Delsarte–Yudin and Cohn–Woo three-point bounds for 61 particles on the sphere S¹² with the logarithmic repulsion −ln r

N = 61 classical particles lie on the unit sphere in ℝ¹³, and r is the chord between two. The energy E sums −ln r over all 1830 pairs, and E₀ is its minimum.

Bounds are rounded outwards (lower ones down, upper ones up). The percentages that pairs and triples leave or close come from the printed bounds.

With t = x·y = 1 − r²/2, a pair has f(t) = −½ ln(2 − 2t). The zonal polynomials of S¹² are P₁ = t, P₂ = (13t² − 1)/12, P₃ = (5t³ − t)/4, P₄ = (85t⁴ − 30t² + 1)/56, … By the addition theorem, each structure factor S_k = 1 + (2/61) Σ_pairs P_k(t) is a sum of squares. For h = Σ c_k P_k,
E = 1860.5 c₀ − 30.5 h(1) + Σ_pairs (f − h) + 30.5 Σ_(k≥1) c_k S_k,
so E₀ ≥ 1860.5 c₀ − 30.5 h(1) if h ≤ f and c₁, c₂, … ≥ 0.

Where should h touch f? The uniform moments are ⟨t^j⟩ = 0, 1/13, 0, 1/65, … If S₁ to S_m vanished, a particle's 60 partners would have Σ t^j = 61⟨t^j⟩ − 1 = −1, 48/13, −1, −4/65, … up to j = m. Rule m, the Gauss or Radau quadrature for these sums, puts w partners at each root t of a polynomial. As f's derivatives are nonnegative, its Hermite interpolant there is an h ≤ f. Each has c_k ≥ 0, and proves E₀ ≥ 30.5 Σ w f. The last column is the rule's own 1 + Σ w P_(m+1)(t), which no real configuration can make negative. All entries are calculated from the unrounded t and w.
m | polynomial | t (w) | f(t) | lower bound | S_(m+1)
1 | 60t + 1 | −0.017 (60) | −0.3548 | −649.4 | −4.0
2 | (t + 1)(767t − 35) | −1 (3.57), 0.046 (56.43) | −0.6931, −0.3232 | −631.83 | −3.2
3 | 611t² + 156t − 35 | −0.399 (17.72), 0.144 (42.28) | −0.5144, −0.2691 | −625.032 | 0.80
At m = 4 the rule needs w = −1.6 at t = −1. Rule 3 has S₅ = 1.6, S₆ = 1.1, S₇ = 0.75, S₈ = 1.0, S₉ = 1.1, and nothing negative up to k = 16, so by duality those degrees add nothing.

For an explicit h of degree 3, round the nodes to −0.4, −0.4, 0.15, 0.15 (doubled where h is tangent). Calculated unrounded and shown to 6 decimals, f's divided differences are
order 0: −0.51481, −0.51481, −0.265314, −0.265314
order 1: 0.357143, 0.453628, 0.588235
order 2: 0.175428, 0.24474
order 3: 0.126021
h = −0.51481 + 0.357143(t + 0.4) + 0.175428(t + 0.4)² + 0.126021(t + 0.4)²(t − 0.15)
= −0.346909 + 0.502526t + 0.257342t² + 0.126021t³
= −0.327113 + 0.527731 P₁ + 0.237547 P₂ + 0.100817 P₃.
Here f − h = (t + 0.4)²(t − 0.15)² f⁽⁴⁾(ξ)/24 ≥ 0, h(1) = 0.53898 and E₀ ≥ −625.04.

Could real particles follow rule 3? Call its shells A, B. The polynomials ℓ_a = Σ ℓ_ak P_k that are 1 on shell a and 0 on the others are 0.2647 − 1.8433 P₁, 0.7353 + 1.8433 P₁. Sums of their products would be uniform averages, so a pair in shell c, at t, would carry 61 Σ ℓ_ak ℓ_bk P_k(t)/n_k − ℓ_a(1)δ_bc − ℓ_b(1)δ_ac triangles with the other sides a and b, where n_k = 1, 13 counts harmonics. The table uses the unrounded t and ℓ.
ab on c | Gram determinant | count
AA on A | 0.396 | 1.071
AB on A | 0.707 | 15.654
BB on A | 0.783 | 26.622
AA on B | 0.707 | 6.563
AB on B | 0.783 | 11.162
BB on B | 0.944 | 30.114
The counts aren't all integers. About one particle, each of its B partners would see others at azimuthal cosines −0.428 (×11.162), 0.126 (×30.114), so (from the unrounded values) their structure factors on S¹¹ would start 0, 0, 0.23, 0.98, 1.49, 0.97.

For three distinct particles x, y, z let u = x·y, v = x·z, p = y·z − uv and q = (1 − u²)(1 − v²). The zonal polynomials of the azimuths about x become Q₀ = 1, Q₁ = p, Q₂ = (12p² − q)/11, Q₃ = (14p³ − 3pq)/11, Q₄ = (224p⁴ − 84p²q + 3q²)/143, Q₅ = (288p⁵ − 160p³q + 15pq²)/143, … Averaged over triples, M_k[i, j] = 59⟨u^i v^j Q_k⟩ + ⟨u^(i+j) (1 − u²)^k⟩ is positive semidefinite, by the same addition theorem, and the Gram determinant requires q ≥ p². A semidefinite program adds this up to total degree D, and interval arithmetic verifies its bound.
D | moments | nearest shells t (w) with w > 0.06, uncertified | lower bound | seconds
6 | 22 | −0.4 (17.7), 0.14 (42.3) | no gain | 0.07
8 | 40 | −0.4 (17.7), 0.14 (42.3) | no gain | 0.2
10 | 66 | −0.4 (17.7), 0.14 (42.3) | no gain | 0.4
12 | 101 | −0.4 (17.7), 0.14 (42.3) | no gain | 1.0

The best of 1000 numerical descents has, numerically, 7 kinds of site, with t from −0.551 to 0.256. Its verified energy gives −625.032 ≤ E₀ ≤ −624.775. Random positions average −594.52, so the correlation energy (the amount that the upper bound saves) is 30.26. Pairs alone leave 0.85% of the correlation energy. Triples close 0% of that at D = 6, 0% at D = 8, 0% at D = 10 and 0% at D = 12, leaving 0.85%.